The magnetization curve of the spin-1 XXZ J₁–J₂ chain with single-ion anisotropy

Each site n ∈ ℤ has a spin Sₙ of length 1 (ħ = 1), and

H = H₀ − h Sᶻ_total, with H₀ = Σₙ [−(SˣₙSˣₙ₊₁ + SʸₙSʸₙ₊₁) − 2 SᶻₙSᶻₙ₊₁ + 2 (SˣₙSˣₙ₊₂ + SʸₙSʸₙ₊₂) + 4 SᶻₙSᶻₙ₊₂ + 0.25 (Sᶻₙ)²].

Bound M, the ground state's Sᶻ per site, for h ≥ 0.

Bounds on energies, M and h are rounded outwards (lower ones down, upper ones up). Widths come from the printed bounds.

Let e(h) be the ground-state energy per site. At h = 4.5, the translates of

K = −0.5 (Sˣ₁Sˣ₂ + Sʸ₁Sʸ₂) − 0.5 (Sˣ₂Sˣ₃ + Sʸ₂Sʸ₃) − Sᶻ₁Sᶻ₂ − Sᶻ₂Sᶻ₃ + 2 (Sˣ₁Sˣ₃ + Sʸ₁Sʸ₃) + 4 Sᶻ₁Sᶻ₃ + 0.25 (Sᶻ₁)² − 0.25 (Sᶻ₂)² + 0.25 (Sᶻ₃)² − 2.25 Sᶻ₁ − 2.25 Sᶻ₃

add up to H. The lowest sectors of K begin at −5.327 for total Sᶻ = −1 (6 states), −5.078 for 0 (7), −5.328 for 1 (6) and −5.25 for 2 (3). The lowest is a root of 64λ⁴ + 144λ³ − 980λ² + 495λ + 667. So e(4.5) ≥ −5.328.

Below, L ≤ e comes in the same way from clusters of up to seven spins, with optimized weights. These are separate certificates, which are not printed, and L(4.5) = −4.344 improves on the bound from K. A matrix-product state with ⟨H₀⟩ ≤ ε and magnetization m (both rounded safely) gives e ≤ U = ε − hm, rounded up. Reversing all spins shows that M ≥ 0 for h > 0. A ground state at h is a trial state at h′, so (h′ − h)M ≤ U(h) − L(h′), and the best h′ on each side gives the last column. A cluster certificate proves M = 1 for h > 8.952.

h | ε | m | U | L | proved M
0 | −4.1276 | 0 | −4.1276 | −4.212 | within ±0.044
0.75 | −4.1276 | 0 | −4.1276 | −4.216 | 0 to 0.055
1.5 | −4.1276 | 0 | −4.1276 | −4.226 | 0 to 0.073
2.25 | −4.1276 | 0 | −4.1276 | −4.241 | 0 to 0.097
3 | −4.1276 | 0 | −4.1276 | −4.262 | 0 to 0.15
3.75 | −4.1276 | 0 | −4.1276 | −4.292 | 0 to 0.23
4.5 | −4.1276 | 0 | −4.1276 | −4.344 | 0 to 0.42
5.25 | −2.5869 | 0.3208 | −4.2711 | −4.467 | 0.01 to 0.56
6 | −1.713 | 0.4768 | −4.5738 | −4.743 | 0.15 to 0.68
6.75 | −0.8769 | 0.6082 | −4.9822 | −5.109 | 0.34 to 0.78
7.5 | −0.1771 | 0.7067 | −5.4773 | −5.588 | 0.49 to 0.85
8.25 | 0.6839 | 0.8156 | −6.0448 | −6.146 | 0.62 to 0.95
9 | 2.25 | 1 | −6.75 | −6.75 | 1

The trial states stay at m ≈ 0 from h = 0 to 4.5, but with U − L up to 0.2164 there, M is held only loosely. The trial state at h = 0 has, averaged over n, ⟨SˣₙSˣₙ₊₁ + SʸₙSʸₙ₊₁⟩ = 0.034, ⟨SᶻₙSᶻₙ₊₁⟩ = −0.0004, ⟨SˣₙSˣₙ₊₂ + SʸₙSʸₙ₊₂⟩ = −0.372, ⟨SᶻₙSᶻₙ₊₂⟩ = −0.896 and ⟨(Sᶻₙ)²⟩ = 0.933.

At h = 2.25, the rows 0 and 4.5 give (−4.212 + 4.1276)/2.25 ≤ M ≤ (−4.1276 + 4.344)/2.25. That interval depends on the cluster as follows. The row S₁S₂S₃ beats the −5.328 of K on the same cluster, because K has simple weights in place of the optimal ones.

cluster | L(0) | L(4.5) | M(2.25) | width, as a part of saturation | time
S₁S₂S₃ | −5.271 | −5.271 | 0 to 0.51 | 51% | 0.05 s
S₁…S₄ | −5.27 | −5.27 | 0 to 0.51 | 51% | 0.05 s
S₁…S₅ | −4.261 | −4.522 | 0 to 0.18 | 18% | 0.4 s
S₁…S₆ | −4.253 | −4.503 | 0 to 0.17 | 17% | 0.9 s
up to 7 spins | −4.212 | −4.344 | 0 to 0.097 | 9.7% | 9 s

The rounded table can't prove an exactly flat plateau, but it limits how wide one can be. A state of magnetization M has ⟨H₀⟩ ≥ L + hM for every row of the first table. To be a ground state it must lie at or below every trial energy, which is possible only between the fields listed here for chosen values of M.

M | ⟨H₀⟩ ≥ | lowest h | highest h
0 | −4.212 | 0 | (−2.5869 + 4.212)/0.3208 ≤ 5.07
1/2 | −1.734 | (−1.734 + 4.1276)/0.5 ≥ 4.78 | (−0.1771 + 1.734)/(0.7067 − 0.5) ≤ 7.54